A strict-correlation bound on the ground state of three electrons hopping on 6 sites of a diamond lattice

A finite lattice model has three spin-polarized electrons, at most one per site. With coordinates in units of 1/√3, the sites are A (1,2,0), B (2,1,1), C (1,0,2), D (3,2,2), E (0,1,3), F (1,2,4). The Coulomb pair energy 120/r is rounded to w = 120, 73, 63, 52 at squared distances r² = 1, 8/3, 11/3, 16/3. An attraction −w to each of C, D and F (−170 on the site itself) gives the rounded site energies v = A −198, B −303, C −316, D −316, E −303, F −316. With n_i counting the particles on site i, the Hamiltonian is Ĥ = T + Σ v_i n_i + W, where W is the total repulsion and T hops with amplitude −t = −30 along the bonds AB, BC, BD, CE, EF. E₀ is its lowest eigenvalue.

Bounds are rounded outwards (lower ones down, upper ones up). Gaps come from the printed numbers.

The pair energies are
    B   C   D   E   F
A 120  73  73  63  52
B     120 120  73  63
C          73 120  73
D              63  73
E                 120

Upper bounds. Without hopping, the best configuration (list of occupied sites) is CDF, with repulsion 73 + 73 + 73 = 219 and site energy −948, so E₀ ≤ −729. A trial vector from diagonalizing 20 states gives E₀ ≤ −778.89, with ⟨n⟩ = A 0.02, B 0.28, C 0.76, D 0.83, E 0.26, F 0.85. Gaps are relative to the 49.89 that hopping gains.

Lower bounds. For any potential u, Ĥ = (T + Σ (v_i + u_i) n_i) + (W − Σ u_i n_i). The first part describes free fermions, and is at least the sum of its lowest filled levels, which are rounded down here. The second is classical, and is at least its minimum over the 20 configurations.
1. Take u = 0. The filled levels sum to −363.17 − 341.42 − 316.00 = −1020.59. The classical minimum is 198, at ACF (tied with ADF). So E₀ ≥ −822.59 (gap 88%).
2. Take u = −v, which leaves bare hopping. The filled levels sum to −57.07 − 35.27 + 0.00 = −92.34. The classical minimum is 219 − 948 = −729, at CDF. So E₀ ≥ −821.34 (gap 85%).
3. Take the mean field of the trial occupations, Σ_{j≠i} w_ij ⟨n_j⟩, rounded and shifted: u = (44, 100, 23, 3, 101, 0). The filled levels sum to −327.55 − 322.09 − 303.13 = −952.77. The classical minimum is 256 − 245 = 11, at ABE. So E₀ ≥ −941.77 (gap 326%).
4. Maximize over u, which is Kohn–Sham theory with the strictly correlated functional, and round: u = (0, 57, 44, 22, 46, 22). The filled levels sum to −322.48 − 310.39 − 285.44 = −918.31. The classical minimum is 199 − 68 = 131, at ADE (tied with BDE, BEF and CDF). So E₀ ≥ −787.31 (gap 17%).

Before u is rounded, mixtures of the free ground states and of the classical minima share one density, A 0.02, B 0.30, C 0.68, D 0.84, E 0.32, F 0.84 (uncertified). The determinant of the filled levels is itself a trial state, with energy at most −777.2. The gap of 8.42 has two sources: the trial vector lies 1.37 above step 4's sum of levels and 7.05 above its classical minimum. Eight of the vector's likeliest configurations are
configuration | repulsion W | Σu | W − Σu above its minimum | probability
CDF | 73 + 73 + 73 = 219 | 88 | 0 | 0.531
BCF | 120 + 63 + 73 = 256 | 123 | 2 | 0.111
CDE | 73 + 120 + 63 = 256 | 112 | 13 | 0.096
BDF | 120 + 63 + 73 = 256 | 101 | 24 | 0.087
DEF | 63 + 73 + 120 = 256 | 90 | 35 | 0.075
BDE | 120 + 73 + 63 = 256 | 125 | 0 | 0.034
BEF | 73 + 63 + 120 = 256 | 125 | 0 | 0.033
BCE | 120 + 73 + 120 = 313 | 147 | 35 | 0.014

Changing the hopping, with u optimized anew and each gap relative to that hopping's gain:
t | E₀ ≥, with u = 0 | E₀ ≥, best u | E₀ ≤ | gap
2 | −751.2 | −729.504 | −729.319 | 58%
8 | −762.8 | −736.21 | −733.90 | 47%
20 | −794.4 | −761.70 | −755.01 | 26%
30 | −822.6 | −787.31 | −778.89 | 17%
80 | −969.9 | −930.33 | −920.26 | 5.3%
200 | −1334.2 | −1293.80 | −1283.22 | 1.9%